Ground-state bootstrap of two coupled Kerr oscillators with three-photon driving

Bosonic modes a and b have, with no cut-off on the number of quanta,
  H = a†²a² − 2a†a + b†²b² − 3b†b − 0.5(b†³ + b³) − 0.5(a†²b + b†a²).
Bound its lowest eigenvalue E₀ on both sides.

Bounds, including derived ones, are rounded outwards (lower ones down, upper ones up). Widths, growth factors and percentages come from the printed numbers, and keep two significant digits.

H conserves a†a + 2b†b modulo 6. Means are taken in a ground state, averaged over all phase rotations that fix H and complex conjugation, so they are real. The equations of motion are
  [a, H] = 2a†a² − a†b − 2a
  [b, H] = 2b†b² − 0.5a² − 1.5b†² − 3b
Stationarity, ⟨[O, H]⟩ = 0, gives
  O = b³: 6⟨b†b⁴⟩ − 1.5⟨a²b²⟩ − 4.5⟨b†²b²⟩ − 3⟨b³⟩ − 9⟨b†b⟩ − 3 = 0
  O = b†a²: 4⟨a†b†a³⟩ − 2⟨b†²a²b⟩ + 0.5⟨a†²a²⟩ + 1.5⟨a²b²⟩ − 2⟨a†b†ab⟩ + ⟨b†a²⟩ − ⟨b†b⟩ = 0
No operator lowers the ground energy, so ⟨O†[H, O]⟩ ≥ 0:
  O = a: −2⟨a†²a²⟩ + ⟨b†a²⟩ + 2⟨a†a⟩ ≥ 0
  O = a†: 2⟨a†²a²⟩ − ⟨b†a²⟩ + 2⟨a†a⟩ − 2 ≥ 0
  O = b: −2⟨b†²b²⟩ + 0.5⟨b†a²⟩ + 1.5⟨b³⟩ + 3⟨b†b⟩ ≥ 0
  O = b†: 2⟨b†²b²⟩ − 0.5⟨b†a²⟩ − 1.5⟨b³⟩ + ⟨b†b⟩ − 3 ≥ 0
  O = a†a: 2⟨b†a²⟩ ≥ 0
  O = a†b: 2⟨a†²b†a²b⟩ − 2⟨a†b†²ab²⟩ + 0.5⟨a†b†a³⟩ − ⟨b†²a²b⟩ + 1.5⟨a†ab³⟩ + 5⟨a†b†ab⟩ − 2⟨b†²b²⟩ + 0.5⟨b†a²⟩ + 1.5⟨b³⟩ + ⟨b†b⟩ ≥ 0

A product of two consecutive integers is nonnegative, so it may be subtracted:
  H − 0.007(a†a − 1)(a†a − 2) − 0.48(a†a − 2)(a†a − 3) − 0.011(a†a − 3)(a†a − 4) − 0.002(b†b − 1)(b†b − 2) − 0.0057(b†b − 2)(b†b − 3) − 0.43(b†b − 3)(b†b − 4) = 0.502a†²a² + 0.5623b†²b² − 0.5(a†²b + b†a²) − 0.5(b†³ + b³) − 0.3932b†b − 8.2242
This equals −13 + Σ v†Gv, where the positive pivots of G's Gaussian elimination show that it is a sum of squares:
  v = (b†b, 1), G = [0.24, −0.9566; −0.9566, 3.9958], pivots ≈ 0.24, 0.18
    v†Gv = 0.24b†²b² − 1.6732b†b + 3.9958
  v = (b², b†), G = [0.3223, −0.5; −0.5, 0.78], pivots ≈ 0.32, 0.0043
    v†Gv = 0.3223b†²b² − 0.5(b†³ + b³) + 0.78b†b + 0.78
  v = (a², b), G = [0.502, −0.5; −0.5, 0.5], pivots ≈ 0.50, 0.0020
    v†Gv = 0.502a†²a² − 0.5(a†²b + b†a²) + 0.5b†b
So E₀ ≥ −13. With squares only, the optimum has ⟨(a†a − 2)(a†a − 3)⟩ = −0.25, which no whole number of quanta allows. Imposing the sign of such products, near the mean numbers that diagonalization gives for the Kerr modes and their total, closes 5.4% of its distance from the best upper bound found below.

By themselves, squares O†O with O above degree 2 add nothing, since their leading terms can't cancel. They count in the rows that impose both ⟨O†O⟩ ≥ 0 and ⟨O†[H, O]⟩ ≥ 0, which do not use the products. The table has the least and greatest ⟨H⟩ that the constraints allow, for all O up to a degree, from exactly checked semidefinite duals. The width between them is relative to 0.636, the best upper bound's gain over the best coherent state, whose energy is about −8.684.

constraints | free moments | lower | upper | width | seconds
squares only | 8 | −12.906 | none | — | 0.05
squares and such products | 8 | −12.713 | none | — | 0.1
both, degree 2 | 14 | −12.906 | −2.172 | 17 | 0.1
both, degree 3 | 32 | −10.201 | −4.182 | 9.5 | 0.2
both, degree 4 | 57 | −9.496 | −7.700 | 2.8 | 0.6
both, degree 5 | 85 | −9.342 | −9.055 | 0.45 | 3
both, degree 6 | 130 | −9.319698421 | −9.195 | 0.20 | 21
both, degree 7 | 185 | −9.319698384 | −9.3130 | 0.011 | 140

A trial state with 30 oscillator states a mode gives E₀ ≤ −9.319698383. With constraints left out at degree 5, each bound's distance from the opposite end of the best interval, [−9.319698384, −9.319698383], grows by the factor in brackets:

restriction | lower | upper
O above degree 2 only annihilates | −11.745 (×110) | −2.628 (×25)
O above degree 2 has at most one creation operator | −9.917 (×27) | −6.912 (×9.1)
no O above degree 2 mixes modes | −9.703 (×17) | −7.218 (×7.9)
⟨O†[H, O]⟩ ≥ 0 only to degree 4, stationarity kept | −9.356 (×1.6) | −8.636 (×2.6)
⟨O†O⟩ only to degree 4 | −9.379 (×2.7) | −8.988 (×1.3)

With ⟨H⟩ at most the trial state's energy, the constraints bound other means, beside uncertified values.

mean of | certified at degree 5 | an optimum with squares only
a†a | [1.96, 2.20] | 2.49
b†b | [2.84, 3.14] | 3.71
a†²a² | [3.04, 3.61] | 3.69
a†b†ab | [5.63, 6.58] | 9.23

The best coherent state, rounded to a = 1.4 and b = 1.8, gives E₀ ≤ −8.660. The ratio ⟨a†²a²⟩/⟨a†a⟩² is in [0.62, 0.94], so the number distribution is narrower than Poisson's.